Bottom of the lowest band, from local energies, in a body-centred cubic lattice with space group Ia3̄

A particle in the infinite continuum has H = −∇² + V, where

V = C₁ + 1.5 C₂
C₁ = cos 2x + cos 2y + cos 2z
C₂ = sin 2x cos y sin z + cyclic

Lengths are in units of a/2π and energies of (2πħ/a)²/2m, for a cube of side a. Reciprocal vectors G = (h, j, l) have integer entries with h + j + l even, and |G|² = h² + j² + l². Bound the least energy E₀, which is measured from V's mean. “+ cyclic” adds the two images, under x → y → z → x, of all the terms before it in its sum.

Bounds and percentage ranges are rounded outwards (lower limits down, upper ones up). Percentages come from the printed numbers.

Term by term V ≥ −(1×3 + 1.5×3) = −7.5, and subdividing the cell proves V ≥ v = −3.01. To improve on E₀ ≥ −3.01, write H = (∇ + ∇S)†·(∇ + ∇S) + ε, with S real and periodic. Here ε = V + ∇²S − |∇S|² is the local energy of exp(−S). The first term is nonnegative and annihilates exp(−S), so min ε ≤ E₀ ≤ max ε (Barta).

Build S from C₁ and C₂. Each symmetrized wave C below has −∇²C = tC, so its coefficient in ∇Cᵢ·∇Cⱼ is that in CᵢCⱼ times (tᵢ + tⱼ − t)/2.

wave | t | size at most
C₁ | 4 | 3
C₂ | 6 | 3
C₃ = cos(2x + 2y) + cos(2x − 2y) + cyclic | 8 | 6
C₄ = sin 3x sin 2y cos z + cyclic | 14 | 3
C₅ = cos 3x sin y sin 2z + cyclic | 14 | 3
C₆ = cos 4x + cos 4y + cos 4z | 16 | 3
C₇ = sin 4x cos y sin z + cyclic | 18 | 3
C₈ = cos(4x + 2y) + cos(4x − 2y) + cyclic | 20 | 6
C₉ = cos(4x + 2z) + cos(4x − 2z) + cyclic | 20 | 6
C₁₀ = cos 3x sin 3y sin 2z + cyclic | 22 | 3
C₁₁ = cos 4x cos 2y cos 2z + cyclic | 24 | 3

C₁² = 3/2 + C₃ + (1/2) C₆, so |∇C₁|² = 6 − 2 C₆
C₁C₂ = (1/2) C₄ + (1/2) C₅ + (1/2) C₇, so ∇C₁·∇C₂ = −C₄ − C₅ − 2 C₇
C₂² = 3/8 + (1/4) C₂ − (1/16) C₃ + (1/4) C₄ − (1/4) C₅ − (1/8) C₆ − (1/16) C₈ + (1/16) C₉ − (1/4) C₁₀ + (1/8) C₁₁, so |∇C₂|² = 9/4 + (3/4) C₂ − (1/8) C₃ − (1/4) C₄ + (1/4) C₅ + (1/4) C₆ + (1/4) C₈ − (1/4) C₉ + (5/4) C₁₀ − (3/4) C₁₁

For S = s₁C₁ + s₂C₂, ε has mean −6 s₁² − 2.25 s₂², and its terms include C₁ times 1 − 4 s₁ and C₂ times 1.5 − 6 s₂ − 0.75 s₂².

The coefficients 0.25 and 0.25 would make ∇²S cancel V. Tuned for a term-by-term estimate, S = 0.25 C₁ + 0.24 C₂ gives
ε = −0.5046 + 0.0168 C₂ + 0.0072 C₃ + 0.1344 C₄ + 0.1056 C₅ + 0.1106 C₆ + 0.24 C₇ − 0.0144 C₈ + 0.0144 C₉ − 0.072 C₁₀ + 0.0432 C₁₁.
The waves add up to at most 2.3838 in size, so E₀ ≥ −2.889.

Tuned for the true minimum, S = 0.2 C₁ + 0.18 C₂ gives
ε = −0.3129 + 0.2 C₁ + 0.3957 C₂ + 0.00405 C₃ + 0.0801 C₄ + 0.0639 C₅ + 0.0719 C₆ + 0.144 C₇ − 0.0081 C₈ + 0.0081 C₉ − 0.0405 C₁₀ + 0.0243 C₁₁.
Subdivision proves −0.820 ≤ ε ≤ 0.71 everywhere.

Since min ε is concave in S, it can be maximized numerically, and then proved by subdivision. The listed waves join S in order of their terms' sizes in the last ε above. The shortfall is measured from the upper end of −0.4804 ≤ E₀ ≤ −0.4803, which Ritz's method and a Schur complement give in 629 fully symmetric functions (the ground state is positive, so it has that symmetry).

waves in S | rounded coefficients of C₁, C₂ | E₀ ≥ | relative shortfall | time
C₁ and C₂ | 0.20, 0.19 | −0.802 | 67% | 1.4 s
+ C₄, C₇ | 0.22, 0.21 | −0.729 | 52% | 5.2 s
+ C₅, C₆, C₁₀ | 0.24, 0.23 | −0.555 | 16% | 0.7 s
+ C₃, C₈, C₉, C₁₁ | 0.24, 0.23 | −0.532 | 11% | 0.8 s
+ 11 more from the previous row's ε | 0.24, 0.23 | −0.499 | 3.9% | 1.5 s

The dual of the first row minimizes the energy over densities subject only to the uncertainty relation ⟨−∇²⟩ ≥ 4 ⟨C₁⟩²/⟨6 − 2 C₆⟩ and those for other mixtures of C₁ and C₂. These means are uncertified:

mean of | relaxed density | ground state
C₁ | −1.0 | −0.7
C₂ | −0.19 | −0.15
−∇² | 0.53 | 0.43

Second-order perturbation theory gives −1²×(3/2)/4 − 1.5²×(3/8)/6 ≈ −0.51563, which is provably too low, by 7.3% to 7.4% of |E₀|.